⁶⁰Zn in Elliott's model with spin–orbit coupling: Casimir bounds

⁶⁰Zn is modelled as ten protons and ten neutrons in the pf shell, a finite basis of ten oscillator orbitals, outside ⁴⁰Ca. In MeV,
H = −0.02 Q·Q − 0.5 Σl·s,
where Q = Σ √(16π/5) r²Y₂ is Elliott's quadrupole operator within the shell (oscillator length 1), and Σl·s is the spin–orbit coupling. Bound the ground-state energy E.

Bounds are rounded outwards (lower ones down, upper ones up). Gaps come from the printed numbers.

E is at least the sum of the terms' separate minima, which group theory bounds. Q·Q = 4C − 3L(L + 1) ≤ 4C, with the SU(3) Casimir C = λ² + μ² + λμ + 3λ + 3μ. The orbital symmetry is a Young diagram of 20 boxes, with at most four columns (for the four spin–isospin states). Its greatest C comes from giving its rows to orbitals (n_z, n_x, n_y) in an extreme order, with λ = Σ(n_z − n_x) and μ = Σ(n_x − n_y). For [4 4 4 4 4],
4·(3,0,0) + 4·(2,1,0) + 4·(2,0,1) + 4·(1,2,0) + 4·(1,1,1) = (36, 16, 8), so (λ, μ) = (20, 8) and C = 708.
Another order gives 4·(3,0,0) + 4·(2,1,0) + 4·(1,2,0) + 4·(2,0,1) + 4·(0,3,0) = (32, 24, 4), so (λ, μ) = (8, 20) and C = 708.
The best eight of the 55 diagrams are:
diagram | quanta | (λ, μ) | C | −0.08 C
[4 4 4 4 4] | (36, 16, 8) | (20, 8) | 708 | −56.64
[4 4 4 4 3 1] | 4·(3,0,0) + 4·(2,1,0) + 4·(2,0,1) + 4·(1,2,0) + 3·(1,1,1) + (1,0,2) = (36, 15, 9) | (21, 6) | 684 | −54.72
[4 4 4 4 2 2] | 4·(3,0,0) + 4·(2,1,0) + 4·(2,0,1) + 4·(1,2,0) + 2·(1,1,1) + 2·(0,3,0) = (34, 20, 6) | (14, 14) | 672 | −53.76
[4 4 4 4 2 1 1] | 4·(3,0,0) + 4·(2,1,0) + 4·(1,2,0) + 4·(0,3,0) + 2·(2,0,1) + (1,1,1) + (0,2,1) = (29, 27, 4) | (2, 23) | 654 | −52.32
[4 4 4 3 3 2] | 4·(3,0,0) + 4·(2,1,0) + 4·(2,0,1) + 3·(1,2,0) + 3·(1,1,1) + 2·(1,0,2) = (36, 13, 11) | (23, 2) | 654 | −52.32
[4 4 4 3 3 1 1] | 4·(3,0,0) + 4·(2,1,0) + 4·(2,0,1) + 3·(1,2,0) + 3·(1,1,1) + (1,0,2) + (0,3,0) = (35, 16, 9) | (19, 7) | 621 | −49.68
[4 4 4 3 2 2 1] | 4·(3,0,0) + 4·(2,1,0) + 4·(2,0,1) + 3·(1,2,0) + 2·(1,1,1) + 2·(1,0,2) + (0,3,0) = (35, 15, 10) | (20, 5) | 600 | −48
[4 4 4 4 1 1 1 1] | 4·(3,0,0) + 4·(2,1,0) + 4·(2,0,1) + 4·(1,2,0) + (1,1,1) + (1,0,2) + (0,3,0) + (0,2,1) = (34, 18, 8) | (16, 10) | 594 | −47.52

Next, l·s is 3/2 in f7/2, 1/2 in p3/2, −1 in p1/2 and −2 in f5/2. Filling in that order with protons and with neutrons, Σl·s ≤ 2·[8·(3/2) + 2·(1/2)] = 26. Together, E ≥ −56.64 − 0.5·26 = −69.64 MeV.

The density-matrix conditions DQG (⟨O†O⟩ ≥ 0 for O quadratic in the nucleon operators) and T1, T2 (⟨O†O + OO†⟩ ≥ 0 for cubic O) treat the terms together. The caps Q·Q ≤ 2832 and Σl·s ≤ 26 can be added to them. Gaps to the best upper bound are shares of the quadrupole energy's cap, 56.64 MeV, and the relaxations' means are uncertified.
method | bound | gap | ⟨Q·Q⟩ | ⟨Σl·s⟩ | time
separate minima | ≥ −69.64 | 27% | – | – | –
DQG | ≥ −100.30 | 81% | 5014.91 | 0.00 | 0.3 s
DQG, caps | ≥ −64.04 | 17% | 2832.00 | 14.78 | 0.3 s
DQG, T1, T2 | ≥ −60.57 | 11% | 2900.68 | 5.10 | 33 s
DQG, T1, T2, caps | ≥ −60.26 | 11% | 2832.00 | 7.22 | 29 s
Hartree–Fock | ≤ −54.22 | – | 2623.38 | 3.52 | 0.3 s

The DQG optimum exceeds Q·Q's cap by 2182.91. Adding one cap alone raises its bound to −64.04 for Q·Q, and the other changes nothing to these digits. With T1 and T2, the optimum exceeds Q·Q's cap by 68.68. In the best trial state, the terms fall short of their caps by 0.02·(2832 − 2623.38) ≈ 4.17 MeV (Q·Q) and 0.5·(26 − 3.52) ≈ 11.24 MeV (Σl·s). In all, −60.26 ≤ E ≤ −54.22 MeV, with the lower bound from the row for DQG, T1, T2 and caps, whose own certificate isn't printed. Since no other term can pass its cap, the ground state has ⟨Q·Q⟩ ≥ (54.22 − 0.5·26)/0.02 ≥ 2061.